Contact forces on a line: energy bounds for AAABC with masses 3 : 1 : 3

Particles on a continuous line, at zero total momentum, have H = Σpᵢ²/2mᵢ − Σgᵢⱼ δ(xᵢ − xⱼ), with ħ = 1, masses m_A = 3, m_B = 1 and m_C = 3, and couplings g_AA = 0, g_AB = 1, g_AC = 1 and g_BC = 2. Like particles are bosons. Bound the bottom E of the spectrum of AAABC, and test its stability.

Bounds given as decimals are rounded outwards (lower ones down, upper ones up), and decimal values of ε down. Percentages come from the printed numbers.

Pairs. If the kinetic energy is shared out as Σaᵢⱼpᵢⱼ², with pᵢⱼ conjugate to xᵢ − xⱼ, each attractive pair contributes at least −g²/4a. With μ the reduced mass, the naive a = 1/(8μ) drops the pairs' overall motion, and Hall and Post's a = (mᵢ + mⱼ)/(2μΣm) does not. Their optimized version also mixes spectators' momenta into each pᵢⱼ (particles are numbered alphabetically). Percentages are gaps to the best upper bound, relative to its size.
The attractive pairs AB, AC and BC get a = (1/6, 1/12, 1/6) and E ≥ 3 × (−3/2) + 3 × (−3) − 6 = −39/2 (154%), or a = (8/39, 2/13, 8/39) and E ≥ 3 × (−39/32) + 3 × (−13/8) − 39/8 = −429/32 (74%). With p₁₄ = (p₁ − p₄)/2 − (1/172)(p₂ + p₃) + (1/86)p₅, p₁₅ = (p₁ − p₅)/2 − (13/61)(p₂ + p₃) − (23/122)p₄ and p₄₅ = (p₄ − p₅)/2 − (25/126)(p₁ + p₂ + p₃), the shares can be a = (0.24767, 0.20309, 0.41306), rounded down, and E ≥ −9.143 (19%).

Orderings. Cut space into the orderings of the particles, and split each contact's g into shares y and y′ for the two orderings that meet there. In one ordering, give the particles numbers u that step up by y from left to right. Completing the squares |∂ᵢΨ + 2mᵢuᵢΨ|², with Σmu shifted to 0, absorbs those shares and leaves the energy ε = −2[Σmu² − (Σmu)²/Σm], so E ≥ min ε. One choice is y = g/2. Another is Barta's, 2mᵢuᵢ = −∂ᵢ ln ψ for ψ = exp(−Σκᵢⱼ|xᵢ − xⱼ|) with κ = μg, and then ε is ψ's local energy. Mirror images are counted together.
Here κ = 0 (AA), 3/4 (AB), 3/2 (AC) and 3/2 (BC).
ordering | ε for y = g/2 | 2mu from ψ | its ε
AAABC | −132/13 | −9/4, −9/4, −9/4, 3/4, 6 | −141/16
AAACB | −60/13 | −9/4, −9/4, −9/4, 3, 15/4 | −177/16
AABAC | −132/13 | −9/4, −9/4, −3/4, −3/4, 6 | −129/16
AABCA | −252/13 | −9/4, −9/4, −3/4, 3, 9/4 | −69/16
AACAB | −84/13 | −9/4, −9/4, 0, 3/4, 15/4 | −141/16
AACBA | −228/13 | −9/4, −9/4, 0, 9/4, 9/4 | −81/16
ABAAC | −96/13 | −9/4, −9/4, −3/4, −3/4, 6 | −153/16
ABACA | −180/13 | −9/4, −9/4, −3/4, 3, 9/4 | −93/16
ACAAB | −72/13 | −9/4, −3, 3/4, 3/4, 15/4 | −153/16
BAAAC | −24/13 | −15/4, −3/4, −3/4, −3/4, 6 | −213/16
Halving is limited by AABCA, where u = (0, 0, 1/2, 3/2, 2) and E ≥ −2[19 − 11²/13] = −252/13 (152%). Barta's choice is limited by BAAAC, and gives E ≥ −213/16 (73%).

Best shares. Maximizing min ε, with y + y′ ≥ g at each contact, is a convex problem, whose solution is rounded here. The last column compares its multipliers with the orderings' probabilities in the best one-term trial state, each rounded so that they add up to 1.
ordering | y | ε | probability
AAABC | 0, 0, 0.54, 0.78 | −7.923 | 0.069 / 0.061
AAACB | 0, 0, 0.7, 1.22 | −7.827 | 0.125 / 0.104
AABAC | 0, 0.09, 0.46, 0.83 | −7.939 | 0.070 / 0.066
AABCA | 0, 0.09, 0.93, 0.17 | −7.808 | 0.096 / 0.124
AACAB | 0, 0.41, 0.3, 1.34 | −7.936 | 0.140 / 0.131
AACBA | 0, 0.46, 1.07, −0.34 | −7.988 | 0.111 / 0.144
ABAAC | −0.34, 0.91, 0, 0.85 | −7.940 | 0.073 / 0.068
ABACA | −0.36, 0.91, 0.54, 0.15 | −7.881 | 0.103 / 0.126
ACAAB | 0.13, 0.59, 0, 1.36 | −7.883 | 0.127 / 0.115
BAAAC | 1.34, 0, 0, 0.87 | −7.885 | 0.086 / 0.061
So E ≥ −7.988, and with six decimals in y, E ≥ −7.899 (2.7%, 0.1 s).

Upper bounds. The state exp(−Σ c × gap between neighbours) is continuous if each rate c depends only on the two groups that the gap separates, and an ordering then has weight Π1/c, as does its mirror image.
Barta's ψ has c = 9/4 (A|AABC), 15/4 (B|AAAC), 6 (C|AAAB), 9/2 (AA|ABC), 9/2 (AB|AAC), 21/4 (AC|AAB) and 27/4 (BC|AAA), and the weighted mean of its ε gives E ≤ −7.302. Rates (3, 3.3, 5.6, 5.1, 5, 5.8, 6.3) give −7.638, and a sum of six such terms gives −7.690 (10 s).

Result. The same method bounds the fragments, whose energies are the break-up thresholds. For the whole cluster, −7.899 ≤ E ≤ −7.690. The thresholds obey E(AABC) ≥ −5.563, E(ABC) + E(AA) ≥ −3.408, E(AAAC) ≥ −2.532 and E(AAC) + E(AB) ≥ −1.983, and the rest are no lower than the last, so AAABC is stable by at least 2.1.